Using the spin of an open shell in a 2-RDM bound: 5 electrons in 5 orbitals of H₂B···H···OCH₃ with H1 1.56 Å from B and 1.08 Å from O

The reacting complex H₂B···H···OCH₃, with H1 1.56 Å from B and 1.08 Å from O, in a straight line. We keep 5 electrons in 5 localized ROHF/cc-pVDZ orbitals of the doublet, and freeze the other 20. Filled in the mean field: 1 = σ(H1–O), 2 = p(O). Half filled: 3 = sp(B) − sp(O). Empty: 4 = p(B), 5 = σ*(B–H1–O).

H = Σ h_pq E_pq + ½ Σ (pq|rs)(E_pq E_rs − δ_qr E_ps), where E_pq = a_p†a_q + b_p†b_q, and a and b annihilate up and down electrons. Our bounds are for this finite model, defined by these rounded integrals, with h_pq = h_qp, (pq|rs) = (qp|rs) = (rs|pq) and all others zero. All energies are in millihartree.
h11 = −3044, h22 = −2678, h33 = −1739, h44 = −1174, h55 = −1771, h13 = 330, h15 = −166, h24 = 64, h35 = 435
(11|11) = 733, (11|22) = 591, (11|33) = 406, (11|44) = 254, (11|55) = 637, (22|22) = 751, (22|33) = 319, (22|44) = 192, (22|55) = 489, (33|33) = 473, (33|44) = 398, (33|55) = 440, (44|44) = 480, (44|55) = 313, (55|55) = 636
(12|12) = 42, (13|13) = 84, (14|14) = 3, (15|15) = 149, (23|23) = 8, (24|24) = 2, (25|25) = 19, (34|34) = 32, (35|35) = 84, (45|45) = 11
(11|13) = −108, (11|15) = 6, (11|24) = −17, (11|35) = −126, (22|13) = −139, (22|15) = 115, (22|24) = −32, (22|35) = −132, (33|13) = 40, (33|15) = −16, (33|24) = 3, (33|35) = 32, (44|13) = 60, (44|15) = −18, (44|24) = 11, (44|35) = 80, (55|13) = −37, (55|15) = −54, (55|24) = −9, (55|35) = −79
(12|23) = −15, (12|25) = 22, (12|34) = 5, (12|45) = −2, (13|15) = −70, (13|24) = 11, (13|35) = 61, (14|23) = 1, (14|25) = −2, (14|34) = 9, (14|45) = 4, (15|24) = −10, (15|35) = −21, (23|25) = −10, (23|34) = 1, (23|45) = 2, (24|35) = 10, (25|45) = −1, (34|45) = 17

How cheaply can we narrow the window on the energy E of the lowest doublet, and how much comes from its spin alone? The variational 2-RDM (two-electron reduced density matrix) lower bound, or bootstrap, is a semidefinite program. Its unknowns are the one- and two-body moments (expectation values), and it minimizes ⟨H⟩ under conditions that the true state meets. The moments that it finds, the minimizer, need not be those of any state. They can be taken real, and averaged over spin rotations and the changes of orbitals' signs that leave H unchanged. For an open shell, averaging over rotations makes the program smaller but the bound weaker. We start with the sum rules ⟨N⟩ = 5, ⟨E_pq N⟩ = 5⟨E_pq⟩ and ⟨S²⟩ = ¾, and with ⟨O†O⟩ ≥ 0 for every O that removes two electrons (the P condition), adds two (Q) or moves one (G). Our plan from the start is to take the state with Sz = S in place of the average over rotations. In the first step we compare that with some cheap conditions, and then we set a target for the gap. At each later step we try further conditions, going on to larger ones, up to a limit, if none gains much. We shortlist them by their results, and from that list keep the cheapest that meets the target, or else the cheapest that gains at least nine tenths as much as the best.

For orbital 1, say, α1 = a1†a1, β1 = b1†b1, α1′ = 1 − α1, n1 = E11, m1 = 2 − n1, q1 = n1 − 1, S1 is its spin, and z1, s1 and d1 project on zero, single and double occupation. A configuration lists the number of electrons in each orbital. The upper bound comes from a trial state, here the lowest doublet eigenvector, at −8081.824. Its main configurations, with their weights rounded down, are 22100 98.5%, 12101 0.55%, 02102 0.53%, 02201 0.18%, 12200 0.07%, 21011 0.03%. Numbers are computed in floating point unless they are called proved. Proved bounds are rounded outwards. Unproved energies and gains can be off by 1 in their last digit, as we round them so that they add up. Working uses the printed numbers, an expectation value given without working uses the unrounded moments, and a 0 may be a small number rounded.

Step 1. P, Q and G give −8084.593, which leaves a gap of 2.769. We show a few of the moments, rounded, in units of 10⁻⁴. We mostly pick ones that differ a lot from the trial state's, or that a test below depends on.
moment | meaning | trial state | minimizer
d5 | σ*(B–H1–O) doubly occupied | 55 | 86
m2 | holes in p(O) | 13 | 64
n4 | electrons in p(B) | 12 | 96
m1n5 | holes in σ(H1–O) times electrons in σ*(B–H1–O) | 309 | 377
S1·S4 | spin correlation of σ(H1–O) and p(B) | 1 | 14
S3·S4 | spin correlation of orbital 3 and p(B) | 1 | 8
E51² | a pair from σ(H1–O) to σ*(B–H1–O) | −1447 | −1594
Against the trial state, the minimizer changes the terms of H that move no electrons by +5.42. Among the others, it saves most on moving a pair from σ(H1–O) to σ*(B–H1–O) (−2.19), then an electron from σ(H1–O) to σ*(B–H1–O) (−1.55), then an electron from σ(H1–O) to orbital 3 (−1.49).

In this step we search separately for inequalities that involve the total spin, and reserve up to two numbered tests for them, even if other kinds of test promise more. To find the other numbered tests, we scan thousands of simple inequalities and equations at the minimizer, and pick a few that it breaks, favouring short ones with a large estimated gain.

(1) Let T = S2 + S4, the spin of p(O) and p(B), and R = S − T. They must couple to spin ½, so T·S = ½(S² + T² − R²) is 0 if T² = 0, and otherwise has these ranges: T² = ¾, −¼ to ¾; T² = 2, −½ to 1. So T² − T·S ≥ 0.
⟨T·R⟩ = ⟨S1·S2 + S2·S3 + S2·S5 + S1·S4 + S3·S4 + S4·S5⟩ = 0 + 1 + 2 + 14 + 8 + 2 = 27
With T·S = T² + T·R, ⟨T² − T·S⟩ = ⟨−T·R⟩ = −27, which is impossible. The trial state gives 0.4.

(2) W = S3·S5 − S1·S5 vanishes unless σ*(B–H1–O) has an unpaired electron. If only orbital 3 has one too, W ≥ −¾, and if only 1 has, W ≥ −¼. If both have, W is 0 in the quartet and ±½√3 in the doublets. So, rounding down, W ≥ −⅞ s5.
⟨⅞ s5 + S3·S5 − S1·S5⟩ = ⅞(33) + (−45) − 7 ≈ −23.1, which is impossible. The trial state gives 23.3. Mixing in 23.1/46.4 ≈ 50% of the trial state would repair it, so alone it can close at most that much of the gap.

(3) An odd number of electrons in σ(H1–O), orbital 3 and σ*(B–H1–O) leaves a net spin. With Y = m1 − q3 − n5 and T = S1 + S3 + S5, Y + 2Tz is odd, so its square is at least 1, and averaging over rotations gives 3Y² + 4T² ≥ 3.
⟨Y²⟩ = ⟨1 + m1 + n5 + 2 z1 − s3 + 2 d5 − 2 m1q3 − 2 m1n5 + 2 q3n5⟩ = 10000 + 221 + 205 + 2(93) − 9951 + 2(86) − 2(−8) − 2(377) + 2(−39) = 17
⟨T²⟩ = ⟨¾ s1 + ¾ s3 + ¾ s5 + 2 S1·S3 + 2 S1·S5 + 2 S3·S5⟩ = ¾(36) + ¾(9951) + ¾(33) + 2(−30) + 2(7) + 2(−45) = 7379
⟨3Y² + 4T² − 3⟩ = 3(17) + 4(7379) − 30000 = −433, which is impossible. The trial state gives 27.6.

Erdahl's T1 condition is ⟨O†O + OO†⟩ ≥ 0 for any sum O of products of three annihilators. The three-body terms cancel. T2 is like T1, but for products of a creator followed by two annihilators. Braces limit O to some orbitals. Three sets in braces give the orbitals for each of O's three factors. Doublet or quartet limits O to that spin. We can ask that a few orbitals have a positive reduced density matrix, with only the electron numbers and spins that the other orbitals can complete. Its higher moments are new unknowns, shared with any other condition on those orbitals.
A condition's cost is its number of Lagrange multipliers: one for an equation or inequality, and r(r + 1)/2 for each spin block with r rows, which makes 1000 for P, Q and G. Its least eigenvalue is that of its matrix at the current minimizer, in the moments' units, with a row for each distinct product of operators. Its gain is the rise in the bound when we add it and solve again. A density matrix has a row for each allowed state. Higher moments are chosen to make the least eigenvalue as large as possible, even where kept conditions share them.
Instead of averaging over rotations, we can take the member |ψ⟩ of the multiplet with Sz = S. Its up and down moments are then separate unknowns, the sum rules say that N↑ − 3, N↓ − 2 and S₊ = Σ a_p†b_p annihilate it, and each block has one change in Sz instead of one spin.
To search for good orbitals for a type of condition, we estimate the gains of many choices, solve with up to three of the most promising, and list the best. Other candidates may just take the orbitals of a numbered test. In all we solve with 13 conditions, and list 9.
condition | cost | least eigenvalue | gain
(2) alone | 1 | – | 0.120
(1) for every choice of orbitals | 10 | – | 0.184
(3) for every choice of orbitals | 10 | – | 0.219
quartet T2 on {1,3,5} | 45 | −35 | 1.294
density matrix of {1,3,5} | 103 | −3.6 | 1.691
T1 on {1,5}{1,2,5}{2,3,5} | 146 | −21 | 0.883
T2 on {1,5}†{1,5}{1,3,5} | 157 | −30 | 0.940
T1 on {1,2,3,5} | 220 | −34 | 1.140
P, Q and G for Sz = S | 2795 | – | 2.472
Taking Sz = S gains most in this table, but we put a low cap on the others' cost. Adding all of T1 instead would gain 1.913 at a cost of 875. As planned, we take Sz = S from now on, and the gap falls to 0.297. We set a target of 0.07.

Step 2. The unit is now 10⁻⁵.
moment | meaning | trial state | minimizer
d5 | σ*(B–H1–O) doubly occupied | 552 | 571
n4 | electrons in p(B) | 120 | 303
α3 − β3 | spin density of orbital 3 | 98928 | 98831
α4 − β4 | spin density of p(B) | 16 | 134
E51² | a pair from σ(H1–O) to σ*(B–H1–O) | −14469 | −14649

The negative eigenvalues of the whole T1 matrix, over spin orbitals, add up to −692 in those units, with most weight on products of the orbitals 135 (18%), 125 (16%), 145 (6%) and 334 (6%). Those of T2 add up to −3679, led by 5†15 (6%), 5†35 (5%), 4†15 (5%) and 3†15 (5%).

(4) In a doublet, the spins of σ(H1–O) and p(B) are correlated equally along every axis, since 3 S1z S4z − S1·S4 has spin 2, which can't couple ½ to ½.
⟨3 S1z S4z − S1·S4⟩ = ⟨−½ α1′α4 + ½ β1′α4 + ½ α1′β4 + a1†b4†b1a4 − ½ β1′β4⟩ = −½(82) + ½(67) + ½(6) + (−8) − ½(38) = −31.5, which is impossible.

(5) X = α1′ + β3 + β5 − α5 takes integer values, so X(X − 1) ≥ 0.
⟨½X(X − 1)⟩ = ⟨α5 + α1′β3 − α1′α5 + α1′β5 − β3α5 + β3β5 − α5β5⟩ = 1158 + 178 − 781 + 551 − 551 + 9 − 571 = −7, which is impossible. The trial state gives 32. So alone it can close at most 7/39 ≈ 18% of the gap.

Spin-resolved P, Q and G count only the part of O|ψ⟩ whose spin equals its Sz = M ≥ 0. With O′ = [S₊, O] and O″ = [S₊, O′], its squared norm is ⟨O†O⟩ − ⟨O′†O′⟩/(2M + 2) + ⟨O″†O″⟩/(2(2M + 2)(2M + 3)). The quadrupole sum rules say that all two-body operators of spin 2 have zero expectation in a doublet.
We solve with 15 conditions, and list 11.
condition | cost | least eigenvalue | gain
(5) alone | 1 | – | 0.002
density matrix of {1,3} | 26 | – | 0.003
quadrupole sum rules | 55 | – | 0.064
(5) for every choice of orbitals | 60 | – | 0.002
T2 on {1,2} | 116 | 72 | 0.000
T2 on {5}†{1,3}{1,5} | 122 | −19 | 0.015
spin-resolved P | 380 | −13 | 0.011
spin-resolved Q | 380 | −30 | 0.035
T1 on {3,4}{4,5}{1,3,5} | 400 | −47 | 0.119
density matrices of {1,3,4}, {1,3,5} and {1,4,5} | 615 | – | 0.217
spin-resolved G | 1600 | −59 | 0.120
We keep the density matrices of {1,3,4}, {1,3,5} and {1,4,5}, and the gap falls to 0.080.

Step 3. The unit is now 10⁻⁶.
moment | meaning | trial state | minimizer
n4 | electrons in p(B) | 1202 | 1644
m2n4 | holes in p(O) times electrons in p(B) | 1040 | 1694
α3 − β3 | spin density of orbital 3 | 989284 | 989059
α4 − β4 | spin density of p(B) | 157 | 292
E53 | an electron from orbital 3 to σ*(B–H1–O) | −6121 | −5861

The negative eigenvalues of T1 add up to −2041, led by 135 (13%), 244 (12%), 125 (10%) and 224 (7%). Those of T2 add up to −12004, led by 1†24 (6%), 2†13 (5%), 5†24 (5%) and 3†24 (5%).

(6) In a doublet, the spins of p(O) and p(B) are correlated equally along every axis, since 3 S2z S4z − S2·S4 has spin 2, which can't couple ½ to ½.
⟨3 S2z S4z − S2·S4⟩ = ⟨−½ α2′α4 + ½ β2′α4 + ½ α2′β4 + a2†b4†b2a4 − ½ β2′β4⟩ = −½(813) + ½(237) + ½(27) + 546 − ½(618) = −37.5, which is impossible.

We solve with 10 conditions, and list 8.
condition | cost | least eigenvalue | gain
quadrupole sum rules | 55 | – | 0.017
T2 on {2,4} | 116 | −16 | 0.000
T1 on {2}{1,5}{3,5} | 122 | −50 | 0.005
density matrix of {1,2,4} | 205 | – | 0.040
spin-resolved Q | 380 | −165 | 0.003
spin-resolved P | 380 | −0.41 | 0.000
T2 on {1,2,3}†{2}{3,4} | 384 | −52 | 0.001
spin-resolved G | 1600 | −174 | 0.016
The last addition has cut the gain of spin-resolved P from 0.011 to 0.000. We keep the quadrupole sum rules, and the gap falls to 0.063.

T2′ extends T2 by letting each of its two squares add its own single annihilators, on any of the same orbitals, to O.
That meets the target. All three spin-resolved conditions and the quadrupole sum rules, in place of our additions, would leave 0.112. Leaving out each addition in turn would lose 0.170 and 0.017. For comparison, P, Q and G for Sz = S would leave 0.019 with all of T1 at a cost of 2660, or 0.000 with all of T2′ at a cost of 36960.

For the conditions that we kept, the Lagrange multipliers write H as a constant plus terms with nonnegative expectation values (a sum-of-squares certificate, too long to print). Rounding them and the trial state, checking in exact arithmetic and rounding the result outwards proves −8081.888 ≤ E ≤ −8081.824.
Evaluating the certificate in the trial state shows where the remaining gap is, rounded so as to add up: 0.008 in P, 0.008 in Q, 0.026 in G and 0.021 in the density matrices of {1,3,4}, {1,3,5} and {1,4,5}. The other condition has under 0.001.